A lower bound worked in full for the acrolein radical anion (H₂CCHCHO⁻) with its C1–C2–C3–O dihedral at 90°, (3e, 3o)

The model geometry is planar Cs, with these bond lengths in Å: C1–C2 1.40; C2–C3 1.42; C3–O 1.26; C1–H1 1.09; C1–H2 1.09; C2–H3 1.10; C3–H4 1.13. Angles: C3–C2–C1 127°, O–C3–C2 128°, H3–C2–C1 118°, H1–C1–C2 122°, H2–C1–C2 121°, H4–C3–C2 113°. Dihedrals: O–C3–C2–C1 180°, C3–C2–C1–H1 180°. From there the two halves turn rigidly about C2–C3, until the dihedral C1–C2–C3–O is 90°. H is the Coulomb Hamiltonian of 3 electrons in the 3 natural orbitals of a doublet CASSCF/6-31G solution, with 14 inner orbitals kept full.

Orbitals (main atomic weights):
1: π(C1–C2); C1 2p 55%, C2 2p 44%
2: π*(C3–O); C3 2p 57%, O 2p 34%
3: π*(C1–C2); C2 2p 53%, C1 2p 45%

With E_pq = Σ_σ a†_pσ a_qσ, and leaving out the constant energy of the nuclei and inner orbitals, H = Σ h_pq E_pq + ½ Σ (pq|rs)(E_pq E_rs − δ_qr E_ps). The integrals below, rounded to whole millihartrees (mEh), define this finite model, whose lower bounds say nothing about the continuum. Those not related to them by permutation symmetry are zero.
h₁₁ = −844, h₂₂ = −438, h₃₃ = −599, h₁₂ = 1, h₁₃ = −21, h₂₃ = 5
(11|11) = 442, (22|22) = 454, (33|33) = 470, (11|22) = 229, (11|33) = 445, (22|33) = 243
(12|12) = 1, (13|13) = 138, (23|23) = 2
(11|12) = −1, (11|13) = −16, (11|23) = −4, (12|13) = −2, (12|33) = −1, (13|22) = 43, (13|33) = 5, (22|23) = 4, (23|33) = −4

Enclose its lowest doublet energy E by a trial state and a certificate short enough to check.

Energy bounds are rounded outwards (lower ones down, upper ones up), and floors on eigenvalues and the certificate's constant are rounded down. Gaps come from the printed energies.

The determinant Φ with occupations |210⟩ has E₀ = 2h₁₁ + h₂₂ + (11|11) + 2(11|22) − (12|12) = −1227. These orthogonal functions have its spin:
E₃₁²Φ/2, with coupling to Φ (13|13) = 138, lies −2h₁₁ + 2h₃₃ − (11|11) + (33|33) − 2(11|22) + 2(22|33) + (12|12) − (23|23) = 545 above it
On Φ and these, H − E₀ has the lower triangle [0; 138, 545]. The coefficients 1, −0.24 give E ≤ −1227 − 34.848/1.0576 ≤ −1259.95. Full CI, which is numerically exact, gives E ≤ −1259.978, so the correlation energy E₀ − E is 32.978 mEh.

On 3 electrons, H is a sum over pairs of K = (h + h′)/2 + v, where h and h′ act on the pair's two electrons and v is their repulsion. A doublet has on average 1.5 singlet and 1.5 triplet pairs. Each costs at least K's lowest eigenvalue for its spin (the D condition). The normalized pair 11 has 2×(−844)/2 + 442 = −402.0, and 12 has (−844 − 438)/2 + 229 ± 1. Here are K's blocks, as rounded lower triangles, each with a floor on its eigenvalues that was proved by exact elimination.
Singlet 11, 12, 13, 22, 23, 33: [−402.0; −0.7, −411.0; −37.5, −3.5, −138.5; 1.0, 0.7, 0, 16.0; −2.8, 32.5, −0.5, 9.2, −273.5; 138.0, 0, −7.8, 2.0, −2.1, −129.0] ≥ −462.8
Triplet 12, 13, 23: [−413.0; 0.5, −414.5; −32.5, −0.5, −277.5] ≥ −420.5
So E ≥ −1.5×462.8 − 1.5×420.5 ≥ −1325.0, a gap of 197% of the correlation energy.

Holes give the Q condition. The full shell has the Fock elements F₁₁ = −844 + 442 + 2×229 − 1 + 2×445 − 138 = 807, F₂₂ = −438 + 454 + 2×229 − 1 + 2×243 − 2 = 957, F₃₃ = −599 + 470 + 2×445 − 138 + 2×243 − 2 = 1107, F₁₂ = −2, F₁₃ = 54 and F₂₃ = −1, and the energy tr(h + F) = 990. Its 3 holes have −F for h and the same repulsion, and form 1.5 singlet and 1.5 triplet pairs.
Singlet 11, 12, 13, 22, 23, 33: [−365.0; 0, −652.0; −60.8, −5.5, −374.0; 1.0, 1.4, 0, −503.0; −2.8, 16.0, 0, 6.4, −787.0; 138.0, 0, −31.1, 2.0, −4.9, −637.0] ≥ −789.2
Triplet 12, 13, 23: [−654.0; −1.5, −650.0; −16.0, 0, −791.0] ≥ −792.9
So E ≥ 990 − 1.5×789.2 − 1.5×792.9 ≥ −1383.2, a gap of 374%.

Subtracting squares first does better. Let γ_pq = ⟨E_pq⟩ and Γ_pq,rs = Σ_στ ⟨a†_pσ a†_qτ a_sτ a_rσ⟩ = Γ_qp,sr = Γ_rs,pq in a real state, so that ⟨H⟩ = Σ h_pq γ_pq + ½ Σ (pr|qs) Γ_pq,rs. ‖B‖² is ⟨B†B⟩ summed over any spin components, P†_pq = a†_p↑a†_q↓ + a†_q↑a†_p↓ (one term if p = q), and σ_pq = a†_p σ a_q with Pauli's matrices.
s₁ = ‖σ₁₁‖² = 3γ₁₁ − 3Γ₁₁,₁₁
s₂ = ‖P†₁₁ + 0.24P†₃₃ − 0.15P†₁₃‖² = 1.1026 − 1.0225γ₁₁ − 0.0801γ₃₃ + 0.372γ₁₃ + 0.5Γ₁₁,₁₁ + 0.0225Γ₁₃,₁₃ + 0.0225Γ₁₃,₃₁ + 0.0288Γ₃₃,₃₃ − 0.3Γ₁₁,₁₃ + 0.24Γ₁₁,₃₃ − 0.072Γ₁₃,₃₃
s₃ = ‖E₁₃ + 0.24E₃₁ − 0.02E₂₁‖² = 0.058γ₁₁ + γ₃₃ + 0.0004Γ₁₂,₂₁ + 1.0576Γ₁₃,₃₁ − 0.04Γ₁₁,₂₃ + 0.48Γ₁₁,₃₃ − 0.0096Γ₁₂,₃₁
s₄ = ‖P†₂₂ + 0.04P†₁₂‖² = 1.0032 − 0.0016γ₁₁ − 1.0016γ₂₂ − 0.08γ₁₂ + 0.0016Γ₁₂,₁₂ + 0.0016Γ₁₂,₂₁ + 0.5Γ₂₂,₂₂ + 0.08Γ₁₂,₂₂

In ⟨H⟩ − 40.4s₁ − 349.5s₂ − 66.6s₃ − 25.9s₄, these coefficients change:
constant: −1.1026×349.5 − 1.0032×25.9 ≥ −411.35
γ₁₁: −844 − 3×40.4 + 1.0225×349.5 − 0.058×66.6 + 0.0016×25.9 ≈ −611.66
γ₂₂: −438 + 1.0016×25.9 ≈ −412.06
γ₃₃: −599 + 0.0801×349.5 − 66.6 ≈ −637.61
γ₁₂: 2 + 0.08×25.9 ≈ 4.07
γ₁₃: −42 − 0.372×349.5 ≈ −172.01
Γ₁₁,₁₁: 221 + 3×40.4 − 0.5×349.5 = 167.45
Γ₁₂,₁₂: 229 − 0.0016×25.9 ≈ 228.96
Γ₁₂,₂₁: 1 − 0.0004×66.6 − 0.0016×25.9 ≈ 0.93
Γ₁₃,₁₃: 445 − 0.0225×349.5 ≈ 437.14
Γ₁₃,₃₁: 138 − 0.0225×349.5 − 1.0576×66.6 ≈ 59.7
Γ₂₂,₂₂: 227 − 0.5×25.9 = 214.05
Γ₃₃,₃₃: 235 − 0.0288×349.5 ≈ 224.93
Γ₁₁,₁₃: −32 + 0.3×349.5 = 72.85
Γ₁₁,₂₃: −4 + 0.04×66.6 ≈ −1.34
Γ₁₁,₃₃: 138 − 0.24×349.5 − 0.48×66.6 ≈ 22.15
Γ₁₂,₂₂: −0.08×25.9 ≈ −2.07
Γ₁₂,₃₁: −4 + 0.0096×66.6 ≈ −3.36
Γ₁₃,₃₃: 10 + 0.072×349.5 ≈ 35.16
Sharing each, unrounded, among its equal moments gives new integrals, and a new K.
Singlet 11, 12, 13, 22, 23, 33: [−276.76; 0.03, −281.97; −9.30, −3.18, −127.79; 1.00, −0.03, 0, 16.04; −0.94, 0.00, 0.02, 9.19, −279.83; 22.15, 0, −35.95, 2.00, −2.12, −187.74] ≥ −282.09
Triplet 12, 13, 23: [−283.83; 0.18, −247.20; 0.00, 0.02, −283.83] ≥ −283.84
So E ≥ −411.35 − 1.5×282.09 − 1.5×283.84 ≥ −1260.25, a gap of 0.82%, and with the short trial state −1260.25 ≤ E ≤ −1259.95.

What each square buys, with the weights optimized afresh each time:
square | E ≥ with those up to it | E ≥ with all but it
s₁ | −1307.7 | −1316.7
s₂ | −1264.8 | −1306.6
s₃ | −1261.3 | −1264.6
s₄ | −1260.2 | −1261.3

A semidefinite program over all squares of aa, a†a† and a†a (DQG) certifies −1259.981 (a gap of 0.0091%, in 0.04 s). Adding T1 and T2′, the sums of two squares of cubic operators whose three-electron terms cancel, gives −1259.979 (exact but for rounding).